Lower bounds from spin-reflection positivity for a 16-site piece of the square lattice in the attractive Hubbard model

The sites, with one orbital each, lie on a square grid:

 1   2       3   4
 5   6   7   8   9
    10  11  12
    13  14
    15  16

The 21 nearest-neighbour bonds are 1–2, 3–4, 5–6–7–8–9, 10–11–12, 13–14, 15–16, 1–5, 2–6, 3–8, 4–9, 6–10, 7–11, 8–12, 10–13, 11–14, 13–15 and 14–16. The Hamiltonian is H = −t Σ hᵢⱼ + U Σ nᵢ↑nᵢ↓, where hᵢⱼ = Σσ (c†ᵢσ cⱼσ + h.c.) hops along a bond. Here t = 1 and U = −1, so energies are in units of t.

E(N) is the lowest energy of this finite lattice model with N electrons. We certify E(4) and its even neighbours.

Bounds are rounded outwards (lower ones down, upper ones up), unless marked ≈. Differences and percentages come from the printed numbers, and errors marked < are rounded up.

Every multiplet of 4 electrons has a state with two of each spin. Its amplitudes form a 120×120 matrix W, indexed by the up and down occupations a and b. H acts as L(W) = TW + WT + D∘W, where T is the one-body operator for two spinless fermions, ∘ multiplies entries and D(a, b) = −a·b. So D is minus a Gram matrix.

Replacing a Hermitian W by |W| can't raise that term and changes no other, so some lowest state has W₀ ⪰ 0 (Lieb). If W ≻ 0 and L(W) ⪰ eW, then E(4) tr(W₀W) = tr(W₀L(W)) ≥ e tr(W₀W). This matrix form of Barta's bound needs only 120×120 factorizations for 14,400 amplitudes. The one-electron levels are ±2.938, ±2.232, ±2.084, ±1.441, ±0.817, ±0.485, ±0.256 and 0 (twice). W = 1 has L(W) = 2T − 2, so the lowest two give e ≈ 2×(−5.170) − 2 = −12.340. The best determinant found gives −10.68315 and a converged Lanczos vector −10.73852. Errors below are measured from the latter, as shares of the correlation energy between the two, 0.05537.

The matrix exp(−βT) is a number-projected BCS state, and multiplying its entries by exp(−gD), a Gutzwiller factor, keeps it positive. With tr W² = 1 and δ = 10⁻⁷ added to the diagonal, the largest e and the Rayleigh quotient bracket E(4) (a dash is below −100):

β | g = 0 | g = 0.05 | g = 0.1 | g = 0.2 | g = 0.3
0.3 | [−11.40, −6.8] | [−11.42, −6.6] | [−11.45, −6.5] | [−11.49, −6.1] | [−11.54, −5.8]
0.5 | [−11.13, −8.6] | [−11.15, −8.4] | [−11.17, −8.3] | [−11.22, −8.0] | [−11.27, −7.7]
0.7 | [−14.5, −9.5] | [−11.01, −9.4] | [−11.02, −9.3] | [−11.06, −9.1] | [−11.11, −8.8]
1.5 | [–, −10.50] | [−29, −10.51] | [−12.4, −10.51] | [−10.85, −10.47] | [−10.88, −10.38]
3 | [–, −10.62] | [−39, −10.647] | [−25, −10.662] | [−17.3, −10.662] | [−14.9, −10.62]
10 | [–, −10.671] | [−71, −10.694] | [−65, −10.710] | [−88, −10.716] | [–, −10.682]

The best lower bound here, at β = 1.5 and g = 0.2, errs by 201%, and the best upper bound, at β = 10 and g = 0.2, by 41%. The latter state's own lower bound is worse than that of W = 1. Lanczos vectors grown from W = 1 needn't be positive, so δ is tuned for their lower bounds.

steps | least eigenvalue of W | δ | E(4) ≥ | error | E(4) ≤ | error
4 | −0.04 | 0.1 | −11.20 | 833% | −9.404 | >1000%
8 | −0.01 | 0.1 | −10.95 | 382% | −10.619 | 216%
12 | −0.003 | 0.3 | −11.16 | 761% | −10.690 | 88%
16 | −0.002 | 0.03 | −11.01 | 490% | −10.7365 | 3.6%
24 | −3×10⁻⁵ | 0.001 | −10.770 | 57% | −10.73848 | 0.072%
32 | 2×10⁻⁷ | 3×10⁻⁴ | −10.7469 | 15% | −10.73852 | <0.02%

After 79 Lanczos steps, W's eigenvalues begin 0.987, 0.118, 0.052, 0.046 and 0.037. With δ = 10⁻⁷ it proves −10.73854 ≤ E(4) ≤ −10.73852, in 0.05 s. Other sectors go the same way.

N | size of W | free electrons | E(N) ≥ | E(N) ≤ | E(N) − E(N − 2)
2 | 16 | −5.876 | −6.0060 | −6.0059 | –
4 | 120 | −10.340 | −10.7386 | −10.7385 | [−4.7327, −4.7325]
6 | 560 | −14.508 | −15.2346 | −15.2345 | [−4.4961, −4.4959]

So at N = 4 the next pair costs 0.2364 to 0.2368 more than the last, against 0.296 for free electrons.